Two proposed lower bounds for masses 3/2, 1 and 4 and charges −1, −1/2 and 3

In the 3D continuum (ħ = 1), three particles with masses 3/2, 1 and 4 and charges −1, −1/2 and 3 have
H = p₁²/3 + p₂²/2 + p₃²/8 + 1/(2r₁₂) − 3/r₁₃ − 3/(2r₂₃).
E is the bottom of the spectrum at zero total momentum.
Test these claims.
(a) With reduced masses 12/11 and 0.8, the cross term p₁·p₂ vanishes for s orbitals and the repulsion is positive, so E ≥ −54/11 − 0.9.
(b) Give each attracted particle half of p₃²/8, for reduced masses 24/19 and 8/9, and drop the repulsion: E ≥ −(24/19)·3²/2 − (8/9)·(3/2)²/2.

Final and intermediate bounds are rounded outwards (lower ones down, upper ones up) unless marked otherwise, with their coefficients rounded in the safe direction and the masses around a fixed centre up. Gaps come from the printed bounds.

1. A trial state. Any state's mean energy bounds E from above. Put r₁₂ = x + y, r₁₃ = x + z, r₂₃ = y + z, with volume r₁₂r₁₃r₂₃ dx dy dz. For the weight exp(−αx − βy − γz), let Π = αβγ. In units of 1/Π³, the overlap (the integral of 1) is 2(α + β + γ)(αβ + αγ + βγ) − 4Π, and the integral of 1/r₁₂ is 2α²β² + (α + β + γ)Π. By parts, ψ = e^(−F) has ⟨p²⟩ = ⟨∇²F⟩/2. Take ψ = exp(−r₁₂/2 − 7r₁₃ − 3r₂₃/2).
ψ² has (α, β, γ) = (15, 4, 17), Π = 1020 and overlap 2·36·383 − 4·1020 = 23496. 1/r₁₂ gives 2·60² + 36720 = 43920, 1/r₁₃ gives 2·255² + 36720 = 166770 and 1/r₂₃ gives 2·68² + 36720 = 45968.
Then p₁² gives (1/2)·43920 + 7·166770 = 1189350, p₂² gives (1/2)·43920 + (3/2)·45968 = 90912 and p₃² gives 7·166770 + (3/2)·45968 = 1236342. The kinetic energy is (1/3)·1189350 + (1/2)·90912 + (1/8)·1236342 = 2385795/4 and the net attraction is −(1/2)·43920 + 3·166770 + (3/2)·45968 = 547302.
Multiplying the exponents by λ gives ⟨H⟩ ≤ 25.3852λ² − 23.2934λ. At λ ≈ 0.4588, E ≤ −23.2934²/(4·25.3852) ≤ −5.3434.

2. A bound that holds. Since p₃² = (p₁ + p₂)² = 0.53p₁² − 53p₂²/47 + (100/47)(0.47p₁ + p₂)², the kinetic energy is at least that of masses 1.26 and 1.40 around a fixed centre. Without 1/(2r₁₂) the ground state is exp(−3.78r₁₃ − 2.1r₂₃), at −5.67 − 1.575 = −7.245, and the next level is 1.18125 higher. The bare ground state has ⟨r₁₂⟩ = 3/7.56 + 3/4.2 − (3·3.78² + 7·3.78·2.1 + 3·2.1²)/(2·5.88³) ≤ 0.8365, so by Cauchy–Schwarz 1/(2r₁₂) is at least (1/2)/0.8365 times its projector. That lifts this one state and leaves the next level where it is.
E ≥ −7.245 + min((1/2)/0.8365, 1.18125) ≥ −6.6473.

3. The claims.
(a) comes to about −5.8091, which the bounds here don't decide. The argument fails. The term (1/4)p₁·p₂ takes both signs, and a correlated state can make it negative.
(b) comes to −6.6843 (rounded down), and is sound. The two atoms don't commute, but a sum of operators is at least the sum of their minima.

Result: −6.6473 ≤ E ≤ −5.3434. Relative to the trial state's total binding, 5.3434, the gaps are 24.4% (Bazley) and 25.1% (claim (b)).